Three bosons in a row of four wells, in one dimension

Three bosons (ħ = m = 1) move in the continuum on the whole line, in the potential v(x) = −5 exp(−(x + 3)²) − 6 exp(−(x + 1)²) − 5 exp(−(x − 1)²) − 5 exp(−(x − 3)²). They have the softened dipolar repulsion w(r) = 2/(r² + 1)^(3/2). E is the lowest level, and E′ the second level.

Bounds, including those on v, orbital energies and Onsager's cost, are rounded outwards (lower ones down, upper ones up). Gaps come from the printed numbers.

Cutting the line at ±7 with Neumann conditions can only lower E, and v ≥ −0.001 outside. With one, two or three particles out there, their repulsion dropped and the rest bounded as below, the energy is at least −9.247 − 0.001 = −9.248, −5.029 − 2 × 0.001 = −5.031 or −3 × 0.001 = −0.003. So a lower bound for |x| < 7 holds on the whole line, up to −9.248.

Inside the cuts, orbitals 1 to 4 have energies of at least −5.029, −4.308, −3.978, −3.728. Dropping w gives E ≥ −3 × 5.029 = −15.087.

Onsager: w is positive definite, so the three particles with countercharges 0.4, 1, 0.6 and 0.4 at −3, −1, 1 and 3 have energy ≥ 0, self-terms included. In place of their repulsion, v gains 0.4w(|x + 3|) + w(|x + 1|) + 0.6w(|x − 1|) + 0.4w(|x − 3|), at a cost of ½(3 + 0.4² + 1² + 0.6² + 0.4²)w(0) + 1.24w(2) + 0.64w(4) + 0.16w(6) ≤ 4.922. The new levels inside the cuts give E ≥ −3 × 3.422 − 4.922 = −15.188, worse than dropping w.

A preliminary trial state gives E ≤ −13.12. Bazley's inequality w ≥ P[P(w + c)⁻¹P]⁻¹P − c holds for any projection P and shift c > 0. If P keeps the orbital products with energy under the cutoff −13.12 + 3c, all others stay at or above −13.12, and a finite matrix gives the bound. Projected singly, the pairs in the orbitals (1,1,1), even or odd under exchange, would trade means for harmonic means:
pair | number | ⟨w⟩ | 1/⟨1/(w + 0.2)⟩ − 0.2
(1,1) even | 3 | 1.184 | 0.786
First order is about −15.087 + 3 × 1.184 ≈ −11.535. The cutoff −12.52 keeps twelve states and gives −13.241. The best trial state's main configurations in the first eight orbitals have these uncertified weights.
orbitals | energy | in that matrix's lowest state | in the best trial state
(1,1,2) | −2 × 5.029 − 4.308 = −14.366 | 0.4369 | 0.4082
(1,1,3) | −2 × 5.029 − 3.978 = −14.036 | 0.2493 | 0.2488
(1,2,3) | −5.029 − 4.308 − 3.978 = −13.315 | 0.1225 | 0.1275
(1,1,1) | −3 × 5.029 = −15.087 | 0.1277 | 0.0956
(1,3,3) | −5.029 − 2 × 3.978 = −12.985 | 0.0164 | 0.0236
(1,1,4) | −2 × 5.029 − 3.728 = −13.786 | 0.0103 | 0.0224
(1,4,4) | −5.029 − 2 × 3.728 = −12.485 | left out | 0.0149
all others | – | 0.0369 | 0.0590

Rayleigh–Ritz with walls at ±7 gives upper bounds, and gaps are relative to w's effect, 1.96.
c | cutoff | Neumann states | lower | upper | gap | time
0.2 | −12.52 | 12 | −13.25 | −13.03 | 11% | 30 ms
0.7 | −11.02 | 29 | −13.156 | −13.113 | 2.2% | 30 ms
1.5 | −8.62 | 76 | −13.1342 | −13.1272 | 0.36% | 40 ms
3 | −4.12 | 302 | −13.13000 | −13.12910 | 0.046% | 60 ms
5 | 1.88 | 892 | −13.12946 | −13.12933 | 0.0066% | 0.31 s
With fewer states, Neumann cuts at ±4 give −13.240 inside and −11.116 outside, and walls there give −13.054. Neumann cuts at ±5 give −13.131 inside and −9.339 outside, and walls there give −13.128. Altogether −13.12946 ≤ E ≤ −13.12933.

The same method encloses the other states.
state | bound without w (inside the cuts) | main orbitals and weight | lower | upper | minus E
second level | −14.366 | (1,1,4), 37% | −12.764114 | −12.764032 | [0.365216, 0.365428]
third level | −14.036 | (1,2,2), 20% | −12.556027 | −12.555930 | [0.573303, 0.573530]

Other repulsions give:
w | E | E′ − E
0.2/(r² + 1)^(3/2) | [−14.74339, −14.74319] | [0.57508, 0.57539]
0.5/(r² + 1)^(3/2) | [−14.28787, −14.28715] | [0.40088, 0.40211]
1/(r² + 1)^(3/2) | [−13.7401, −13.7389] | [0.3154, 0.3179]
3/(r² + 1)^(3/2) | [−12.76569, −12.76537] | [0.37602, 0.37654]